A sum of squares for the transverse-field Ising model on the complete bipartite graph of 3 + 4 sites

Each site has a spin ½ with Pauli matrices X, Y, Z, and a string is a product of these. Enclose the lowest eigenvalue E₀ of
  (a) H = −2Z₁Z₄ − 2Z₁Z₅ − 2Z₁Z₆ − 2Z₁Z₇ − 2Z₂Z₄ − 2Z₂Z₅ − 2Z₂Z₆ − 2Z₂Z₇ − 2Z₃Z₄ − 2Z₃Z₅ − 2Z₃Z₆ − 2Z₃Z₇ − X₁ − X₂ − X₃ − X₄ − X₅ − 2X₆ − 2X₇
  (b) H = Z₁Z₄ + Z₁Z₅ + Z₁Z₆ + Z₁Z₇ + Z₂Z₄ + 3Z₂Z₅ + 3Z₂Z₆ + Z₂Z₇ + 3Z₃Z₄ + Z₃Z₅ + Z₃Z₆ + 3Z₃Z₇ − 2X₁ − 5X₂ − 5X₃ − 4X₄ − 4X₅ − 4X₆ − 4X₇

Bounds are rounded outwards (lower ones down, upper ones up). Unless stated otherwise, percentages come from the rounded numbers as printed.

(a) Giving each term its own lowest eigenvalue, E₀ ≥ −33. The aim is to write the energy as a constant plus squares A†A, whose means cannot be negative. H is unchanged by the site permutations (1 2 3), (1 2), (4 5) and (6 7). Average the ground state over the group that these generate, and write ≃ between operators that then have equal means. Then H ≃ −12Z₁Z₄ − 12Z₁Z₆ − 3X₁ − 2X₄ − 4X₆. In A†A, two strings with real coefficients leave a cross term only if they commute, and a relative factor i reverses that. Take
  A₁ = 3Z₃Z₆ − iZ₃Y₆ − 3Z₁Z₃
    A₁†A₁ = 19 − 6X₆ − 18Z₁Z₆
  A₂ = 5 − 10Z₃Z₄ + 2Z₃Z₅ + 5X₃ − X₄ + 5iY₃Z₄ + iZ₃Y₄ + 2iY₃Z₅ + 2Z₄Z₅
    A₂†A₂ = 189 − 140Z₃Z₄ − 40Z₃Z₅ − 42X₃ − 30X₄ ≃ 189 − 180Z₁Z₄ − 42X₁ − 30X₄
Let W = 10A₁†A₁ + A₂†A₂, and compare it with the energy term by term:
operator | coefficient in W | in 15H
Z₁Z₄ | −180 | −180
Z₁Z₆ | 10·(−18) = −180 | −180
X₁ | −42 | −45
X₄ | −30 | −30
X₆ | 10·(−6) = −60 | −60
1 | 10·19 + 189 = 379 | 0
So 15H ≃ W − 379 − 3X₁. As ⟨W⟩ ≥ 0 and no string's mean exceeds 1 in size, E₀ ≥ (−379 − 3)/15 = −382/15 ≥ −25.4667.

For an upper bound, take these blocks side by side (unnormalized, with Z = 1 on ↑):
  |↓↑⟩ + 6|↓↓⟩ on sites 1 and 7, with ⟨X₁⟩ = 0, ⟨Z₁⟩ = −1, ⟨X₇⟩ = 12/37, ⟨Z₇⟩ = −35/37, ⟨Z₁Z₇⟩ = 35/37
  |↓↑↓⟩ + |↓↓↑⟩ + 7|↓↓↓⟩ on sites 2, 4 and 5, with ⟨X₂⟩ = 0, ⟨Z₂⟩ = −1, ⟨X₄⟩ = ⟨X₅⟩ = 14/51, ⟨Z₄⟩ = ⟨Z₅⟩ = −49/51, ⟨Z₂Z₄⟩ = ⟨Z₂Z₅⟩ = 49/51
  |↓↑⟩ + 6|↓↓⟩ on sites 3 and 6, with ⟨X₃⟩ = 0, ⟨Z₃⟩ = −1, ⟨X₆⟩ = 12/37, ⟨Z₆⟩ = −35/37, ⟨Z₃Z₆⟩ = 35/37
A term's mean is the product of its parts' means in the blocks. This gives ⟨H⟩ = −2·(−1)·(−49/51) − 2·(−1)·(−49/51) − 2·(−1)·(−35/37) − 2·(35/37) − 2·(49/51) − 2·(49/51) − 2·(−1)·(−35/37) − 2·(−1)·(−35/37) − 2·(−1)·(−49/51) − 2·(−1)·(−49/51) − 2·(35/37) − 2·(−1)·(−35/37) − 14/51 − 14/51 − 2·(12/37) − 2·(12/37) ≤ −24.7270.

Hence −25.4667 ≤ E₀ ≤ −24.7270, a gap of 3.0% of the trial energy's depth below the spectrum's mean (at 0). Numerically (uncertified) E₀ ≈ −25.0105, so the lower bound has 62% of the slack. Of the unrounded lower bound's slack in the ground state, in shares rounded to add up, the squares in turn hold 25%, 37%, and the leftover terms 38%.

(b) Term by term, E₀ ≥ −48. H is unchanged by the site permutations (2 3)(4 5 7 6) and (4 7). Average the ground state over the group that these generate, and write ≃ between operators that then have equal means. Then H ≃ 4Z₁Z₄ + 4Z₂Z₄ + 12Z₂Z₅ − 2X₁ − 10X₂ − 16X₄. Take
  A₁ = 5 + Z₁Z₄ + Z₁Z₅ + 2Z₁Z₆ + Z₁Z₇ − 4X₁
    A₁² = 48 + 10Z₁Z₄ + 10Z₁Z₅ + 20Z₁Z₆ + 10Z₁Z₇ − 40X₁ + 2Z₄Z₅ + 4Z₄Z₆ + 2Z₄Z₇ + 4Z₅Z₆ + 2Z₅Z₇ + 4Z₆Z₇ ≃ 48 + 50Z₁Z₄ − 40X₁ + 12Z₄Z₅ + 6Z₄Z₇
  A₂ = 2Z₄ + Z₅ + 2Z₆ + 3Z₇ + 8Z₃ − 6iY₃
    A₂†A₂ = 118 + 4Z₄Z₅ + 8Z₄Z₆ + 12Z₄Z₇ + 32Z₃Z₄ + 4Z₅Z₆ + 6Z₅Z₇ + 16Z₃Z₅ + 12Z₆Z₇ + 32Z₃Z₆ + 48Z₃Z₇ − 96X₃ ≃ 118 + 30Z₄Z₅ + 16Z₄Z₇ + 80Z₂Z₅ + 48Z₂Z₄ − 96X₂
  A₃ = Z₁ − Z₄ + 10Z₅ − Z₆ − Z₇ + 2Z₂ − 8iY₅
    A₃†A₃ = 172 − 2Z₁Z₄ + 20Z₁Z₅ − 2Z₁Z₆ − 2Z₁Z₇ + 4Z₁Z₂ − 20Z₄Z₅ + 2Z₄Z₆ + 2Z₄Z₇ − 4Z₂Z₄ − 20Z₅Z₆ − 20Z₅Z₇ + 40Z₂Z₅ − 160X₅ + 2Z₆Z₇ − 4Z₂Z₆ − 4Z₂Z₇ ≃ 172 + 14Z₁Z₄ + 4Z₁Z₂ − 36Z₄Z₅ − 18Z₄Z₇ − 8Z₂Z₄ + 36Z₂Z₅ − 160X₄
Let W = A₁² + 2A₂†A₂ + 2A₃†A₃:
operator | in W | in 20H
Z₁Z₄ | 50 + 2·14 = 78 | 80
Z₂Z₄ | 2·48 + 2·(−8) = 80 | 80
Z₂Z₅ | 2·80 + 2·36 = 232 | 240
X₁ | −40 | −40
X₂ | 2·(−96) = −192 | −200
X₄ | 2·(−160) = −320 | −320
Z₄Z₅ | 12 + 2·30 + 2·(−36) = 0 | 0
Z₄Z₇ | 6 + 2·16 + 2·(−18) = 2 | 0
Z₁Z₂ | 2·4 = 8 | 0
1 | 48 + 2·118 + 2·172 = 628 | 0
So 20H ≃ W − 628 + 2Z₁Z₄ + 8Z₂Z₅ − 8X₂ − 2Z₄Z₇ − 8Z₁Z₂. Thus E₀ ≥ (−628 − 2 − 8 − 8 − 2 − 8)/20 = −164/5 = −32.8.

For an upper bound, take these blocks side by side:
  3|↑⟩ + |↓⟩ on site 1, with ⟨X₁⟩ = 3/5, ⟨Z₁⟩ = 4/5
  |↑↑↑⟩ + 2|↑↑↓⟩ + 2|↑↓↑⟩ + 5|↑↓↓⟩ + |↓↑↑⟩ + |↓↑↓⟩ + |↓↓↑⟩ + 2|↓↓↓⟩ on sites 2, 5 and 6, with ⟨X₂⟩ = ⟨X₅⟩ = ⟨X₆⟩ = 30/41, ⟨Z₂⟩ = 27/41, ⟨Z₅⟩ = ⟨Z₆⟩ = −27/41, ⟨Z₂Z₅⟩ = ⟨Z₂Z₆⟩ = −21/41
  |↑↑↑⟩ + 2|↑↑↓⟩ + 2|↑↓↑⟩ + 5|↑↓↓⟩ + |↓↑↑⟩ + |↓↑↓⟩ + |↓↓↑⟩ + 2|↓↓↓⟩ on sites 3, 4 and 7, with ⟨X₃⟩ = ⟨X₄⟩ = ⟨X₇⟩ = 30/41, ⟨Z₃⟩ = 27/41, ⟨Z₄⟩ = ⟨Z₇⟩ = −27/41, ⟨Z₃Z₄⟩ = ⟨Z₃Z₇⟩ = −21/41
This gives ⟨H⟩ = (4/5)·(−27/41) + (4/5)·(−27/41) + (4/5)·(−27/41) + (4/5)·(−27/41) + (27/41)·(−27/41) + 3·(−21/41) + 3·(−21/41) + (27/41)·(−27/41) + 3·(−21/41) + (27/41)·(−27/41) + (27/41)·(−27/41) + 3·(−21/41) − 2·(3/5) − 5·(30/41) − 5·(30/41) − 4·(30/41) − 4·(30/41) − 4·(30/41) − 4·(30/41) ≤ −30.2127.

Hence −32.8 ≤ E₀ ≤ −30.2127, a gap of 8.6% of the trial energy's depth below the spectrum's mean (at 0). Numerically E₀ ≈ −31.2698, so the lower bound has 59% of the slack. The squares hold 6%, 25%, 24%, and the leftover terms 45%.